Raising a lower bound one operator at a time: two Be–H σ bonds and one empty orbital of beryllium dihydride with its H2–Be–H3 angle at 115°

Beryllium dihydride (BeH₂, SMILES [BeH2]), with its H2–Be–H3 angle set to 115°. Bond lengths in Å: Be–H2, Be–H3 1.28. We keep 4 electrons in 5 localized RHF/def2-SVP orbitals, and freeze the other 2. Filled in the mean field: 1 = σ(Be–H2), 2 = σ(Be–H3). Empty: 3 = p(Be), 4 = σ*(Be–H2), 5 = σ*(Be–H3).

Let a_p and b_p remove an up and a down electron from orbital p, and E_pq = a_p†a_q + b_p†b_q. Then H = Σ h_pq E_pq + ½ Σ (pq|rs) (E_pq E_rs − δ_qr E_ps) is defined by these rounded integrals, with h_pq = h_qp and (pq|rs) = (qp|rs) = (rs|pq). Any others are set to zero. That can drop small repulsion integrals, apart from their mean field, which we add to h. With that and the rounding, this H is only a model of the active space. Energies are in millihartree.
h11 = −1556, h22 = −1556, h33 = −1139, h44 = −878, h55 = −878, h12 = −49, h14 = 60, h15 = −26, h24 = −26, h25 = 60, h45 = −26
(11|11) = 568, (11|22) = 268, (11|33) = 327, (11|44) = 511, (11|55) = 285, (22|22) = 568, (22|33) = 327, (22|44) = 285, (22|55) = 511, (33|33) = 365, (33|44) = 326, (33|55) = 326, (44|44) = 497, (44|55) = 295, (55|55) = 497
(12|12) = 4, (13|13) = 27, (14|14) = 121, (15|15) = 12, (23|23) = 27, (24|24) = 12, (25|25) = 121, (34|34) = 29, (35|35) = 29, (45|45) = 14
(11|14) = −109, (11|15) = −13, (11|24) = 22, (11|25) = 27, (11|45) = 13, (22|14) = 27, (22|15) = 22, (22|24) = −13, (22|25) = −109, (22|45) = 13, (33|12) = 6, (33|14) = 28, (33|15) = 5, (33|24) = 5, (33|25) = 28, (33|45) = 5, (44|12) = −2, (44|14) = −106, (44|15) = −11, (44|24) = 16, (44|25) = 25, (44|45) = 10, (55|12) = −2, (55|14) = 25, (55|15) = 16, (55|24) = −11, (55|25) = −106, (55|45) = 10
(12|14) = 5, (12|15) = 5, (12|24) = 5, (12|25) = 5, (12|45) = 4, (13|23) = 14, (13|34) = 25, (13|35) = 16, (14|15) = 4, (14|24) = −8, (14|25) = 3, (14|45) = −11, (15|24) = 4, (15|25) = −8, (15|45) = 9, (23|34) = 16, (23|35) = 25, (24|25) = 4, (24|45) = 9, (25|45) = −11, (34|35) = 17

E₀ is the lowest energy of this finite-basis H for 4 electrons with total spin 0. ⟨H⟩ is linear in the moments γ_pq = ⟨E_pq⟩ and Γ(pq|rs) = ⟨E_pq E_rs⟩ − δ_qr γ_ps, the spin-free one- and two-electron reduced density matrices (RDMs). As H is real, we can take the state to be real, with γ_pq = γ_qp and Γ(pq|rs) = Γ(rs|pq) = Γ(qp|sr). Minimizing ⟨H⟩ over all values of the moments that meet a chosen set of necessary conditions is a semidefinite program, and gives a lower bound (the variational 2-RDM method, or bootstrap).

Our operators are the excitations E_pq, the triplet excitations M_pq = √6 b_p†a_q, the singlet pairs S_pq = b_q a_p + b_p a_q, the triplet pairs T_pq = √6 a_q a_p, the hole pairs S† and T†, and c_p = √2 a_p and c†. The square roots only clear fractions. Averaging a state over all directions of its spin leaves γ and Γ unchanged, so we always do so, for trial states too. Then γ and Γ determine the averages of our operators' products. Normal ordering gives
⟨E_pq†E_rs⟩ = δ_pr γ_qs + Γ(qp|rs)
⟨M_pq†M_rs⟩ = 3δ_pr γ_qs − Γ(qp|rs) − 2Γ(qs|rp)
⟨S_pq†S_rs⟩ = Γ(pr|qs) + Γ(ps|qr)
⟨T_pq†T_rs⟩ = Γ(pr|qs) − Γ(ps|qr)
For holes, add 2δ_pq w_rs + 2δ_rs w_pq − δ_ps w_rq − δ_rq w_ps to each Γ(pq|rs), where w = δ − γ.

The N-representability conditions that we impose are:
- Sum rules, two for the number of electrons and one for the total spin: Σ γ_pp = 4, Σ_r Γ(pq|rr) = 3γ_pq and Σ_r Γ(pr|rq) = 0.
- Box bounds: 0 ≤ γ_pp ≤ 2, 0 ≤ Γ(pp|qq) ≤ 4, and any other γ is within ±1 and Γ within ±2.
- ⟨A†A⟩ ≥ 0 for each single operator A above.
- The square O†O has ⟨O†O⟩ ≥ 0 for every real combination O of the operators in a chosen basis, so that their moment matrix ⟨A†B⟩ is positive semidefinite. It has a block for each type of operator, and the constant 1 counts as type E. Complete blocks give the P (S, T), Q (S†, T†) and G (E, M) conditions.

This H is small enough to diagonalize, so we do that first. To make a trial state, we take the main kets of the exact lowest state, and optimize and round their amplitudes. This trial state, which we don't normalize, gives an upper bound. In its kets, pq creates the singlet pair a_p†b_q† + a_q†b_p†, and pp creates a_p†b_p†.
ψ = 200|11 22⟩ − 18|11 55⟩ − 18|22 44⟩ − 5|11 33⟩ + 5|12 33⟩ − 5|22 33⟩ − 2|12 44⟩ − 2|12 55⟩ + 2|44 55⟩ − |11 44⟩ − |15 33⟩ − |22 55⟩ − |24 33⟩
Its energy is U ≈ −4048.175, and its correlation energy, counted from its first ket, is 24. The orbitals hold 1.98, 1.98, 0.01, 0.02 and 0.02 electrons, each rounded separately. By the gap we mean U minus the lower bound, and by a gain or loss a rise or fall of the lower bound. We also solve with complete blocks beforehand, and use that bound and E₀ to judge our progress and decide when to stop.

We start with the operators that come nearest to annihilating ψ, those whose ⟨A†A⟩ in ψ is under 0.7 times its average over all states with this number and spin:
Block E: all but the constant, E11, E22, E31, E32, E41, E42, E51 and E52
Block M: all but M31, M32, M41, M42, M51 and M52
Block S: all but S11, S12 and S22
Block S†: all but S33†, S34†, S35†, S44†, S45† and S55†
Block T: all but T12
Block T†: all but T34†, T35† and T45†
Block c: c3, c4, c5
Block c†: c1†, c2†
The bound is then −4844.

At each step we look for single operators or small groups that would rule out the current minimizer, and shortlist them, mainly by cheap estimates that use ψ. We try each candidate by solving again, and keep the one that raises the bound most per operator. Those that we show or work through are picked afterwards: the winner, and a sample that favours large gains and violations. Choices are made before rounding, and ties or very near ties are broken arbitrarily. Gains, losses and computed bounds follow from the rounded gaps, so a very small gain or loss shows as zero. Moments, matrix entries, weights and other diagnostics are each rounded from unrounded values, so they can disagree in the last digits, or show as zero when small. Numbers are computed in floating point unless they are called proved. Proved bounds are rounded outwards, and the windows between them come from the printed numbers, as do percentages. By the minimizer we mean the optimal moments, taken near their analytic centre if they aren't unique.

The dual solution is a certificate: it writes ⟨H⟩ as the bound plus nonnegative terms, such as weighted squares. A term's slack is its value in ψ, so the slacks add up to the gap and show where the bound, or ψ, falls short. In a tight certificate, an operator's square can therefore have a large weight only if the operator nearly annihilates ψ. A certificate's split into squares isn't unique, so squares that we quote in different places can come from different splits. In tables, O combines the new operators, and perhaps some already in the basis, so that its square has a negative average at the minimizer.

Step 1. The gap is 796. We try 24 candidates, and show 9.
Slack in each block or other part of the certificate, leaving out any that rounds to zero: box bounds 774, single operators 6, E 2, M 3, S 4, S† 5, T 1, T† 1.
Terms with most slack, taking at most one from each block: 121(2 + Γ(14|14)) has 220; 121(2 + Γ(25|25)) has 220; 28(2 + Γ(13|23)) has 55.
The off-diagonal moments that lower the minimizer's energy most, relative to ψ, are Γ(14|14) = −2 (−0.18 in ψ; coefficient 121 in ⟨H⟩, counting every term with this moment), Γ(25|25) = −2 (−0.18 in ψ; coefficient 121 in ⟨H⟩), Γ(13|23) = −2 (−0.05 in ψ; coefficient 28 in ⟨H⟩) and Γ(13|13) = −2 (−0.05 in ψ; coefficient 27 in ⟨H⟩).
add | O | ⟨O†O⟩ | in ψ | gain
E52 | E14 − E15 + E52 | −6.0 | 2.0 | 282
M32 | M13 − 0.6 M32 | −5.0 | 2.0 | 108
M42 | M14 − M15 + M42 | −18 | 5.8 | 90
M51 | M14 + M15 − M51 | −18 | 5.9 | 90
M52 | M14 − M15 − M52 | −18 | 5.9 | 302
S11 | S11 + S33 + S44 | −12 | 3.1 | 322
S11, S22 | S33 + S44 + 0.8 S11 + 0.8 S22 | −20 | 4.2 | 640
S22 | S22 + S33 + S44 | −12 | 3.8 | 322
S44†, S55† | S11† − S12† + 0.8 S44† + 0.8 S55† | −20 | 4.4 | 556
We keep S11, which takes a singlet pair from σ(Be–H2). To see why S44 and S11 go together, note that S44|22 44⟩ = S11|11 22⟩. These kets have amplitudes −18 and 200 in ψ, so they cancel in S44 + 0.09 S11. Its square averages to 0.00092 in ψ, against 0.033 for S44 alone. The new certificate has S11 in the square of S44 + 0.22 S33 + 0.12 S11 + 0.1 S55 + …, with weight 255, and its cross terms with S11 supply all of the coefficient 121 of Γ(14|14) in ⟨H⟩.

Step 2. The gap is 474. We try 25 candidates, and show 11.
Terms with most slack: 121(2 + Γ(25|25)) has 220; 28(2 + Γ(13|23)) has 55; 27(2 + Γ(23|23)) has 53.
(a) The minimizer has Γ(15|25) = 2 (0.02 in ψ; coefficient −16 in ⟨H⟩), Γ(25|25) = −2 (−0.18 in ψ; coefficient 121 in ⟨H⟩), γ22 = 1.98, γ55 = 0.00, Γ(15|51) = 0.00, Γ(15|52) = 0.00 and Γ(25|52) = 0. For O = E15 − E25 − E52,
⟨O†O⟩ = [γ55 + Γ(15|51)] + [γ55 + Γ(25|52)] + [γ22 + Γ(25|52)] − 2Γ(15|52) − 2Γ(15|25) + 2Γ(25|25) = 0.00 + 0.00 + 1.98 + 0.00 − 4.00 − 4.00 = −6.02, against 1.6 in ψ.
Adding E52 would constrain Γ(25|25), Γ(15|25), Γ(24|25) and Γ(14|25), whose box-bound terms have slack 220 + 32 + 16 + 12 = 280. It gains 278.
(b) The minimizer has Γ(24|25) = −2 (0.00 in ψ; coefficient 8 in ⟨H⟩), Γ(22|22) = 1.97, Γ(44|55) = 0.00, Γ(45|54) = 0.00, Γ(45|55) = 0.00 and Γ(55|55) = 0.00. For O = S22 + S45 + S55,
⟨O†O⟩ = 2Γ(22|22) + [Γ(44|55) + Γ(45|54)] + 2Γ(55|55) + 4Γ(24|25) + 4Γ(25|25) + 4Γ(45|55) = 3.94 + 0.00 + 0.00 − 8.00 − 8.00 + 0.00 = −12.06, against 3.3 in ψ.
Adding S22 would constrain Γ(25|25), Γ(23|23), Γ(24|24) and Γ(24|25), whose box-bound terms have slack 220 + 53 + 24 + 16 = 313. It gains 318.
Gains from other candidates: E31 → 52; E41 → 43; M42 → 86; M51 → 49; M52 → 295; S12 → 142; S33† → 107; S44† and S55† → 304; S55† → 248.
We keep S22, which takes a singlet pair from σ(Be–H3). Note that S55|11 55⟩ = S22|11 22⟩. These kets have amplitudes −18 and 200 in ψ, so they cancel in S55 + 0.09 S22. Its square averages to 0.00092 in ψ, against 0.033 for S55 alone. The new certificate has S22 in the square of S55 + 0.22 S33 + 0.13 S22 + 0.1 S44 + …, with weight 227, and its cross terms with S22 supply all of the coefficient 121 of Γ(25|25) in ⟨H⟩.

Step 3. The gap is 156.1. We try 26 candidates, and show 10.
Slack by part: box bounds 146, M 3, S 4, S† 3.
Terms with most slack: 28(2 + Γ(13|23)) has 55; 16(2 − Γ(14|24)) has 32; 16(2 − Γ(15|25)) has 32.
(a) The minimizer has Γ(13|23) = −2 (−0.05 in ψ; coefficient 28 in ⟨H⟩), γ11 = 1.96, γ33 = 0.02, Γ(11|33) = 0.02, Γ(13|31) = −0.01, Γ(22|33) = 0.02 and Γ(23|32) = −0.01. For O = M23 − 0.6 M31,
⟨O†O⟩ = [3γ33 − 2Γ(22|33) − Γ(23|32)] + 0.36[3γ11 − 2Γ(11|33) − Γ(13|31)] + 3.6Γ(13|23) = 0.03 + 2.11 − 7.20 = −5.06, against 2.0 in ψ.
Adding M31 would constrain Γ(13|23), whose box-bound term has slack 55. It gains 52.4.
(b) The minimizer has Γ(14|24) = 2 (0.02 in ψ; coefficient −16 in ⟨H⟩), Γ(11|22) = 3.89, Γ(12|21) = −1.90, Γ(33|33) = 0.02, Γ(34|34) = 0.02 and Γ(44|44) = 0.03. For O = S12 + 0.8 S33 − 0.8 S44,
⟨O†O⟩ = [Γ(11|22) + Γ(12|21)] + 1.28Γ(33|33) + 1.28Γ(44|44) + 3.2Γ(13|23) − 3.2Γ(14|24) − 2.56Γ(34|34) = 1.99 + 0.03 + 0.04 − 6.40 − 6.40 − 0.05 = −10.79, against 1.8 in ψ.
Adding S12 would constrain Γ(13|23), Γ(14|24), Γ(15|25), Γ(15|24) and Γ(14|25), whose box-bound terms have slack 55 + 32 + 32 + 16 + 12 = 147. It gains 142.5.
(c) The minimizer has γ44 = 0.03, Γ(11|44) = 0.00, Γ(14|41) = 0.00, Γ(22|44) = 0.05 and Γ(24|42) = −0.02. For O = M24 + 0.6 M41,
⟨O†O⟩ = [3γ44 − 2Γ(22|44) − Γ(24|42)] + 0.36[3γ11 − 2Γ(11|44) − Γ(14|41)] − 3.6Γ(14|24) = 0.01 + 2.12 − 7.20 = −5.07, against 2.1 in ψ.
Adding M41 would constrain Γ(14|24), Γ(15|24) and Γ(14|25), whose box-bound terms have slack 32 + 16 + 12 = 60. It gains 54.5.
Gains from other candidates: E31 → 52.2; E32 → 52.2; M41 and M51 → 88.3; M42 → 46.4; M52 → 54.5; S33† → 51.8; S33†, S44† and S45† → 112.0.
We keep S12, which takes a singlet pair from σ(Be–H2) and σ(Be–H3). Note that S33|12 33⟩ = −2 S12|11 22⟩. These kets have amplitudes 5 and 200 in ψ, so they cancel in S33 + 0.05 S12. Its square averages to 0.0053 in ψ, against 0.010 for S33 alone. The new certificate has S12 in the square of S33 − 0.57 S44 − 0.57 S55 + 0.12 S12 + …, with weight 58, and its cross terms with S12 supply all of the coefficient 28 of Γ(13|23) in ⟨H⟩.

Step 4. The gap is 13.55. We try 22 candidates.
Terms with most slack: 2.0(2 + Γ(15|24)) has 4.0; the square of S44 + S55 + 0.97 S33 + 0.28 S45 + … with weight 57 has 2.4; the square of M12 − M21 − 0.64 M15 + 0.64 M24 + … with weight 16 has 1.9.
As a check, we then solve for each operator not yet in block E, with these gains: the constant → 0.01; E11 → 0.01; E22 → 0.01; E31 → 0.43; E32 → 0.43; E41 → 3.74; E42 → 3.91; E51 → 3.91; E52 → 3.74.
And for each not yet in block M: M31 → 0.07; M32 → 0.07; M41 → 4.07; M42 → 3.63; M51 → 3.63; M52 → 4.07.
And for each not yet in block S†: S33† → 1.07; S34† → 0.00; S35† → 0.00; S44† → 2.85; S45† → 0.00; S55† → 2.85.
And for each not yet in block T: T12 → 3.82.
And for each not yet in block T†: T34† → 0.00; T35† → 0.00; T45† → 3.72.
The best of these is also the best of our candidates. We keep M41, which moves an electron from σ(Be–H2) to σ*(Be–H2) and flips its spin. Note that M14|22 44⟩ = −M41|11 22⟩. These kets have amplitudes −18 and 200 in ψ, so they cancel in M14 − 0.09 M41. Its square averages to 0.00082 in ψ, against 0.049 for M14 alone.

If a square averages to −v at the minimizer, forcing it up to zero should raise the bound by about kv²/2, where k is its stiffness. A new operator often gains more than that, since it allows other squares too. One extra solve gives the stiffness of every square: 1/k = gᵀ(∇²Φ)⁻¹g, where g is the gradient of that average with respect to the independent moments, and Φ = −μ Σ log det is the interior-point solver's barrier, summed over the blocks and scalar inequalities, at the central path's point with μ = gap/200. These estimates can be a poor guide, so we leave them out at steps where box bounds account for much of the gap, and out of a step's table, or its set of worked examples, if that has an estimate far above the gap.

Step 5. The gap is 9.48. We try 22 candidates, and show 12.
(a) The minimizer has Γ(22|22) = 1.931 (1.98 in ψ), γ22 = 1.963, γ55 = 0.03, Γ(25|25) = −0.23 and Γ(55|55) = 0.03. For O = S22† + 0.1 S55†,
⟨O†O⟩ = [4 − 4γ22 + 2Γ(22|22)] + 0.01[4 − 4γ55 + 2Γ(55|55)] + 0.4Γ(25|25) = 0.010 + 0.039 − 0.092 = −0.043, against 0.0033 in ψ.
Adding S55† would give the enlarged matrix the lowest eigenvalue −0.047, whose eigenvector's square has stiffness 1800, which suggests a gain of 2.0. It gains 3.20.
(b) The minimizer has Γ(15|24) = −0.47 (0.00 in ψ; coefficient 8 in ⟨H⟩), Γ(14|25) = 0.45 (0.00 in ψ; coefficient 6 in ⟨H⟩), Γ(11|22) = 3.89, Γ(12|21) = −1.90, Γ(44|55) = 0.00 and Γ(45|54) = 0.00. For O = T45 − 0.2 T12,
⟨O†O⟩ = [Γ(44|55) − Γ(45|54)] + 0.04[Γ(11|22) − Γ(12|21)] − 0.4[Γ(14|25) − Γ(15|24)] = 0.000 + 0.232 − 0.368 = −0.136, against 0.24 in ψ.
Adding T12 would give eigenvalue −0.14 and stiffness 17, so we expect 0.17. It gains 0.38.
(c) The minimizer has Γ(15|51) = −0.03 and Γ(24|42) = −0.02. For O = E15 + 0.2 E42,
⟨O†O⟩ = [γ55 + Γ(15|51)] + 0.04[γ22 + Γ(24|42)] + 0.4Γ(15|24) = 0.000 + 0.078 − 0.188 = −0.110, against 0.079 in ψ.
Adding E42 would give eigenvalue −0.10 and stiffness 36, so we expect 0.18. It gains 0.46.
Gains from other candidates: E31 → 0.30; E51 → 0.42; E52 → 0.59; M31 → 0.10; M51 → 0.33; M52 → 1.05; S33†, S44† and S55† → 7.00; S44† → 2.72; T45† → 0.33.
We keep S55†, which puts a singlet pair into σ*(Be–H3). Note that S22†|11 55⟩ = S55†|11 22⟩. These kets have amplitudes −18 and 200 in ψ, so they cancel in S22† + 0.09 S55†. Its square averages to 0.0028 in ψ, against 0.035 for S22† alone. The new certificate has S55† in the square of S22† − 0.46 S25† + 0.12 S14† + 0.09 S55† + …, with weight 89, and its cross terms with S55† supply 33 of the coefficient 121 of Γ(25|25) in ⟨H⟩.

Step 6. The gap is 6.28. We try 22 candidates, and show 8.
Slack by part: E 0.5, M 2.0, S 2.1, S† 1.7.
Terms with most slack: the square of S33 + 0.49 S44 + 0.34 S55 + 0.21 S45 + … with weight 78 has 1.6; the square of S14† − 0.74 S11† + 0.32 S15† + 0.28 S24† + … with weight 55 has 1.4.
(a) The minimizer has Γ(13|32) = −0.008 (0.002 in ψ; coefficient 28 in ⟨H⟩) and Γ(23|23) = −0.13 (−0.05 in ψ; coefficient 27 in ⟨H⟩). For A = E13, B = E23, C = E53 and D = E32,
⟨A†A⟩ = γ33 + Γ(13|31) = 0.0128
⟨A†B⟩ = Γ(13|32) = −0.0076, ⟨B†B⟩ = γ33 + Γ(23|32) = 0.020
⟨A†C⟩ = Γ(13|35) = −0.008, ⟨B†C⟩ = Γ(23|35) = −0.004, ⟨C†C⟩ = γ33 + Γ(35|53) = 0.024
⟨A†D⟩ = Γ(13|23) = −0.085, ⟨B†D⟩ = Γ(23|23) = −0.128, ⟨C†D⟩ = Γ(23|53) = 0.00, ⟨D†D⟩ = γ22 + Γ(23|32) = 1.96
So O = A + 0.9B + 0.4C + 0.1D has ⟨O†O⟩ = −0.011, against 0.011 in ψ.
Adding E32 would give eigenvalue −0.0073 and stiffness 9800, so we expect 0.26. It gains 0.39.
(b) The minimizer has Γ(11|11) = 1.944 (1.98 in ψ), γ11 = 1.969, γ44 = 0.02, Γ(14|14) = −0.21 and Γ(44|44) = 0.02. For O = S11† + 0.1 S44†,
⟨O†O⟩ = [4 − 4γ11 + 2Γ(11|11)] + 0.01[4 − 4γ44 + 2Γ(44|44)] + 0.4Γ(14|14) = 0.012 + 0.040 − 0.084 = −0.032, against 0.0033 in ψ.
Adding S44† would give eigenvalue −0.039 and stiffness 2300, so we expect 1.7. It gains 1.93.
(c) The minimizer has Γ(15|24) = −0.29 (0.00 in ψ; coefficient 8 in ⟨H⟩), Γ(14|25) = 0.25 (0.00 in ψ; coefficient 6 in ⟨H⟩), Γ(11|22) = 3.89, Γ(12|21) = −1.92, Γ(44|55) = 0.005 and Γ(45|54) = −0.003. For O = T45 − 0.1 T12,
⟨O†O⟩ = [Γ(44|55) − Γ(45|54)] + 0.01[Γ(11|22) − Γ(12|21)] − 0.2[Γ(14|25) − Γ(15|24)] = 0.008 + 0.058 − 0.108 = −0.042, against 0.059 in ψ.
Adding T12 would give eigenvalue −0.043 and stiffness 63, so we expect 0.06. It gains 0.14.
Gains from other candidates: E31 → 0.39; E41 and E52 → 0.32; M31 and M32 → 0.92; M42 → 0.20; M52 → 0.88.
We keep S44†, which puts a singlet pair into σ*(Be–H2).

Step 7. The gap is 4.35. We try 19 candidates.
Slack by part: E 0.87, M 0.86, S 1.74, S† 0.86, T 0.02.
Terms with most slack: the square of S33 + 0.3 S55 + 0.26 S45 + 0.23 S44 + … with weight 80 has 1.5; the square of E15 + 0.58 E54 − 0.56 E33 + 0.49 E21 + … with weight 20 has 0.5.
Off the diagonal, the energy is lowered most by Γ(11|14) = 0.013 (0.000 in ψ; coefficient −218 in ⟨H⟩), Γ(13|13) = −0.14 (−0.05 in ψ; coefficient 27 in ⟨H⟩) and Γ(15|24) = −0.29 (0.00 in ψ; coefficient 8 in ⟨H⟩).
As a check, we then solve for each operator not yet in block E, with these gains: the constant → 0.03; E11 → 0.03; E22 → 0.02; E31 → 0.53; E32 → 0.36; E41 → 0.26; E42 → 0.25; E51 → 0.20; E52 → 0.30.
And for each not yet in block M: M31 → 0.10; M32 → 0.03; M42 → 0.16; M51 → 0.19; M52 → 1.04.
And for each not yet in block S†: S33† → 1.87; S34† → 0.00; S35† → 0.00; S45† → 0.03.
And for each not yet in block T: T12 → 0.21.
And for each not yet in block T†: T34† → 0.00; T35† → 0.00; T45† → 0.06.
The best of these is also the best of our candidates. We keep S33†, which puts a singlet pair into p(Be).

Step 8. The gap is 2.477. We try 14 candidates, and show 8.
Terms with most slack: the square of S33 + 0.54 S45 − 0.45 S14 − 0.44 S25 + … with weight 41 has 0.43; the square of S12† + 0.76 S25† + 0.7 S15† + 0.64 S24† + … with weight 19 has 0.41.
(a) The minimizer has Γ(15|24) = −0.23 (0.00 in ψ; coefficient 8 in ⟨H⟩). For A = M14, B = M25, C = M41 and D = M52,
⟨A†A⟩ = 3γ44 − 2Γ(11|44) − Γ(14|41) = 0.052
⟨A†B⟩ = −2Γ(12|54) − Γ(14|52) = 0.023, ⟨B†B⟩ = 3γ55 − 2Γ(22|55) − Γ(25|52) = 0.054
⟨A†C⟩ = −3Γ(14|14) = 0.54, ⟨B†C⟩ = −Γ(14|25) − 2Γ(15|24) = 0.29, ⟨C†C⟩ = 3γ11 − 2Γ(11|44) − Γ(14|41) = 5.93
⟨A†D⟩ = −Γ(14|25) − 2Γ(15|24) = 0.29, ⟨B†D⟩ = −3Γ(25|25) = 0.55, ⟨C†D⟩ = −2Γ(12|54) − Γ(14|52) = 0.02, ⟨D†D⟩ = 3γ22 − 2Γ(22|55) − Γ(25|52) = 5.92
So O = A + B − 0.14C − 0.1D has ⟨O†O⟩ = −0.072, against 0.017 in ψ.
Adding M52 would give eigenvalue −0.046 and stiffness 490, so we expect 0.52. It gains 0.646.
(b) The minimizer has Γ(14|25) = 0.177 (0.00 in ψ; coefficient 6 in ⟨H⟩), γ11 = 1.98, γ44 = 0.018, γ55 = 0.018, Γ(14|14) = −0.180, Γ(14|41) = 0.000, Γ(14|52) = 0.002 and Γ(25|52) = 0.000. For O = E14 − E25 + 0.2 E41,
⟨O†O⟩ = [γ44 + Γ(14|41)] + [γ55 + Γ(25|52)] + 0.04[γ11 + Γ(14|41)] − 2Γ(14|52) + 0.4Γ(14|14) − 0.4Γ(14|25) = 0.018 + 0.018 + 0.079 − 0.004 − 0.072 − 0.071 = −0.032, against 0.040 in ψ.
Adding E41 would give eigenvalue −0.018 and stiffness 300, so we expect 0.049. It gains 0.147.
Gains from other candidates: E31 → 0.175; E41 and E52 → 0.223; E52 → 0.184; M51 → 0.093; S45† → 0.078; T12 → 0.095.
We keep M52, which moves an electron from σ(Be–H3) to σ*(Be–H3) and flips its spin.

Step 9. The gap is 1.831. We try 12 candidates, and show 9.
Terms with most slack: the square of E43 + E53 + 0.67 E13 + 0.67 E23 + … with weight 24 has 0.38; the square of S33 + 0.69 S45 − 0.64 S14 − 0.64 S25 + … with weight 32 has 0.36; the square of M14 + M25 − 0.64 M11 − 0.64 M22 + … with weight 14 has 0.27.
Off the diagonal, the energy is lowered most by Γ(11|14) = 0.005 (0.000 in ψ; coefficient −218 in ⟨H⟩), Γ(22|25) = 0.005 (0.000 in ψ; coefficient −218 in ⟨H⟩), Γ(13|23) = −0.075 (−0.049 in ψ; coefficient 28 in ⟨H⟩) and Γ(14|25) = −0.09 (0.00 in ψ; coefficient 6 in ⟨H⟩).
add | lowest eigenvector of the enlarged matrix | eigenvalue −v | eigenvector's square in ψ | k | kv²/2 | gain
E31 | 0.6 E23 + 0.5 E13 + 0.4 E43 + 0.04 E31 + … | −0.0023 | 0.0036 | 52000 | 0.14 | 0.137
E32 | 0.6 E13 + 0.5 E23 + 0.4 E53 + 0.04 E32 + … | −0.0023 | 0.0036 | 52000 | 0.14 | 0.137
E41 | 0.8 E14 − 0.3 E12 + 0.2 E54 + 0.09 E41 + … | −0.0028 | 0.0055 | 6000 | 0.024 | 0.056
E41, E52 | 0.7 E14 + 0.7 E25 + 0.09 E41 + 0.09 E52 + … | −0.016 | 0.0046 | 220 | 0.028 | 0.150
E52 | 0.8 E25 − 0.3 E21 + 0.2 E45 + 0.09 E52 + … | −0.0028 | 0.0055 | 6000 | 0.024 | 0.056
M31, M32 | 0.7 M13 + 0.7 M23 + 0.1 M43 + 0.1 M53 + … | −0.011 | 0.0031 | 2300 | 0.14 | 0.126
M42 | 0.7 M14 − 0.4 M24 + 0.3 M21 + 0.024 M42 + … | −0.0025 | 0.0078 | 11000 | 0.034 | 0.103
M51 | 0.7 M25 − 0.4 M15 + 0.3 M12 + 0.024 M51 + … | −0.0025 | 0.0078 | 11000 | 0.034 | 0.103
S45† | 0.5 S12† + 0.5 S11† + 0.5 S22† + 0.05 S45† + … | −0.0040 | 0.0076 | 10000 | 0.080 | 0.136
We keep E31, which moves an electron from σ(Be–H2) to p(Be).

Step 10. The gap is 1.694. We try 10 candidates, and show 7.
Slack by part: E 0.41, M 0.44, S 0.64, S† 0.15, T 0.05.
add | eigenvector | −v | in ψ | k | kv²/2 | gain
E32 | 0.7 E23 + 0.7 E13 + 0.1 E43 + 0.05 E32 + … | −0.0038 | 0.00093 | 36000 | 0.26 | 0.219
E41 | 0.9 E14 + 0.4 E25 − 0.2 E24 + 0.1 E41 + … | −0.0031 | 0.0052 | 2000 | 0.010 | 0.036
E41, E52 | 0.7 E25 + 0.7 E14 + 0.1 E41 + 0.1 E52 + … | −0.020 | 0.0059 | 190 | 0.038 | 0.109
M31, M32 | 0.7 M23 + 0.7 M13 − 0.05 M32 − 0.05 M31 + … | −0.0094 | 0.0020 | 2400 | 0.11 | 0.077
M42 | 0.8 M14 − 0.3 M24 + 0.2 M21 + 0.023 M42 + … | −0.0020 | 0.0050 | 20000 | 0.040 | 0.090
M51 | 0.8 M25 − 0.3 M15 + 0.3 M12 + 0.023 M51 + … | −0.0020 | 0.0055 | 19000 | 0.038 | 0.092
S45† | 0.6 S11† + 0.5 S22† + 0.5 S12† + 0.05 S45† + … | −0.0037 | 0.0071 | 9400 | 0.064 | 0.113
We keep E32, which moves an electron from σ(Be–H3) to p(Be).

Step 11. The gap is 1.475. We try 9 candidates, and show 6.
add | eigenvector | −v | in ψ | k | kv²/2 | gain
E41 | 0.8 E14 − 0.3 E12 + 0.2 E21 + 0.09 E41 + … | −0.0019 | 0.0049 | 7700 | 0.014 | 0.020
E41, E52 | 0.7 E14 + 0.7 E25 + 0.09 E33 + 0.09 E41 + … | −0.013 | 0.0038 | 220 | 0.019 | 0.071
E52 | 0.8 E25 − 0.3 E21 + 0.2 E12 + 0.09 E52 + … | −0.0019 | 0.0049 | 7700 | 0.014 | 0.020
M42 | 0.8 M14 + 0.3 M21 − 0.2 M24 + 0.019 M42 + … | −0.0019 | 0.0082 | 12000 | 0.022 | 0.095
M51 | 0.8 M25 + 0.3 M12 − 0.2 M15 + 0.019 M51 + … | −0.0019 | 0.0082 | 12000 | 0.022 | 0.095
S45† | 0.7 S11† + 0.7 S22† + 0.2 S12† + 0.03 S45† + … | −0.0012 | 0.0026 | 32000 | 0.023 | 0.062
We keep M42, which moves an electron from σ(Be–H3) to σ*(Be–H2) and flips its spin.

With 11 operators added, the bound is −4049.555 and the gap is 1.380. We stop here, because little is left to gain in this way.

To judge what completing one block would gain, we can add up kv²/2 over the negative eigenvectors that it would have at the last minimizer:
block | lowest eigenvalue | Σ kv²/2 | gain
E | −0.019 | 0.048 | 0.236
M | −0.0018 | 0.045 | 0.102
S† | −0.0014 | 0.028 | 0.067
T | −0.000026 | <0.001 | 0.002
T† | 0.0094 | 0 | 0.000
Completing every block, which gives all of P, Q and G, would leave a gap of 1.004. Adding the T1 and T2 conditions as well, ⟨O†O + OO†⟩ ≥ 0 for every cubic O, would leave 0.164.

To see which of the first 10 choices still matter, we take each out of the final basis in turn:
operators | gain when added | loss if removed now
S11 | 322 | 2.35
S22 | 318 | 2.28
S12 | 142.5 | 1.070
M41 | 4.07 | 0.584
S55† | 3.20 | 1.92
S44† | 1.93 | 1.86
S33† | 1.87 | 0.806
M52 | 0.646 | 0.513
E31 | 0.137 | 0.222
E32 | 0.219 | 0.224

The sum-of-squares certificate for the conditions that we chose, rounded to rational numbers and verified in exact arithmetic, proves E₀ ≥ −4049.556. These are some of its main squares:
weight | operator | slack
161 | S55 + 0.1 S33 + 0.1 S22 + 0.05 S44 + … | 0.03
85 | M14 − 0.38 M44 + 0.28 M11 − 0.11 M24 + … | 0.06
77 | S11† − 0.39 S14† + 0.09 S44† − 0.06 S15† + … | 0.05
75 | S22† − 0.53 S25† + 0.09 S55† − 0.06 S24† + … | 0.06
69 | S44 + 0.27 S33 + 0.19 S45 + 0.1 S11 + … | 0.03
47 | M25 + 0.44 M22 − 0.19 M21 − 0.09 M52 + … | 0.13
Since S55 takes an electron from the nearly empty σ*(Be–H3), it nearly annihilates ψ, and its square averages to only 0.033 there.

With the trial state, we have proved −4049.556 ≤ E₀ ≤ −4048.175, a window of 1.381, or 5.8% of ψ's correlation energy. Our earlier diagonalization gave E₀ ≈ −4048.336, so the lower bound is off by 1.220 and the upper by 0.161.